Frustrating spins 1/2 on a 10-site fragment of the face-centred cubic lattice

All 10 sites have spin s = 1/2. H = Σ J Sᵢ·Sⱼ over 16 bonds:
J = 1 on 1–2, 1–4, 1–5, 2–6, 3–5, 4–8, 5–9, 6–10, 7–10, 8–10, 9–10
J = x on 1–3, 2–4, 3–7, 6–8, 7–9
As x rises from 0, bound the first point x* at which the ground state's total spin changes.

Bounds are rounded outwards (lower ones down, upper ones up), and the intercepts and slopes of the states' lines are rounded up. Percentages come from the printed bounds.

Write H = A + xB. For x ≤ 0, Lieb–Mattis applies to the sublattices {1,3,6,7,8,9} and {2,4,5,10}, of spins 6×1/2 = 3 and 4×1/2 = 2, so S = 1. Let E be the lowest energy with S = 1, and F that of the other 5 sectors. Certified diagonalization (<0.1 s) gives, at x = 0:
S | multiplets | energy ≥ | slope ⟨B⟩ ≤
0 | 42 | −4.064 | −0.435
1 | 90 | −4.405 | 0.940
2 | 75 | −3.519 | 1.049
3 | 35 | −2.207 | 1.079
4 | 9 | 0.076 | 1.220
The one sector left out has energy ≥ 2.749.

Split B into solvable pieces, with S(…) summing spins:
  S₇·S(3,9) ≥ −(1/2)×(1 + 1) = −1
  S₁·S₃ ≥ −(1/2)×(1/2 + 1) = −0.75
  S₂·S₄ ≥ −(1/2)×(1/2 + 1) = −0.75
  S₆·S₈ ≥ −(1/2)×(1/2 + 1) = −0.75
So B ≥ −1 − 0.75 − 0.75 − 0.75 = −3.25. By Weyl, F ≥ −4.064 − 3.25x while E's state at x = 0 gives E ≤ −4.404 + 0.94x, so x* ≥ 0.34/4.19 ≥ 0.0811.

E and F are concave, so they lie above their chords and below their states' lines ⟨A⟩ + x⟨B⟩. The spin holds while one of E's lines is under F's chords, and has changed once one of F's lines is under E's chords. A coarse scan first finds the spin changed at x = 0.5, so start there.
x = 0.5: E ≥ −4.011 with line −4.288 + 0.556x, and F ≥ −4.354 (S = 0) with line −3.986 − 0.734x.
  −4.404 + 0.94x minus F's chord is −0.34 at 0 and 0.42 at 0.5, so x* ≥ 0.5×0.34/0.76 ≥ 0.223.
  −3.986 − 0.734x minus E's chord is 0.419 at 0 and −0.342 at 0.5, so x* ≤ 0.5×0.419/0.761 ≤ 0.276.
x = 0.25: E ≥ −4.185 with line −4.385 + 0.806x, and F ≥ −4.191 (S = 0) with line −4.046 − 0.576x.
  −4.385 + 0.806x minus F's chord is −0.321 at 0 and 0.0075 at 0.25, so x* ≥ 0.25×0.321/0.3285 ≥ 0.2442.
  −4.046 − 0.576x minus E's chord is 0.359 at 0 and −0.005 at 0.25, so x* ≤ 0.25×0.359/0.364 ≤ 0.2466.
x = 0.245: E ≥ −4.1886 with line −4.3868 + 0.8092x, and F ≥ −4.1878 (S = 0) with line −4.0472 − 0.5735x.
  [0, 0.245] is safe: at worst, at 0.245, −4.1885 < −4.1878.
  −4.3868 + 0.8092x minus F's chord is −0.000746 at 0.245 and 0.0065 at 0.25, so x* ≥ 0.245 + 0.005×0.000746/0.007246 ≥ 0.2455.
  −4.0472 − 0.5735x minus E's chord is 0.0008925 at 0.245 and −0.005575 at 0.25, so x* ≤ 0.245 + 0.005×0.0008925/0.0064675 ≤ 0.2457.

So 0.2455 ≤ x* ≤ 0.2457. The width is 0.081% of the lower end, and Weyl's bound reached 33% of that end. To first order in x, S = 0 would cross at (−4.064 + 4.405)/(0.94 + 0.435) ≈ 0.248. Classical spins start to cant near 0.211. Further diagonalization finds a ground state with S = 0 at x = 0.247, 0.5, 1, 1.5, 2, 3 and 5; S = 1 at x = 10.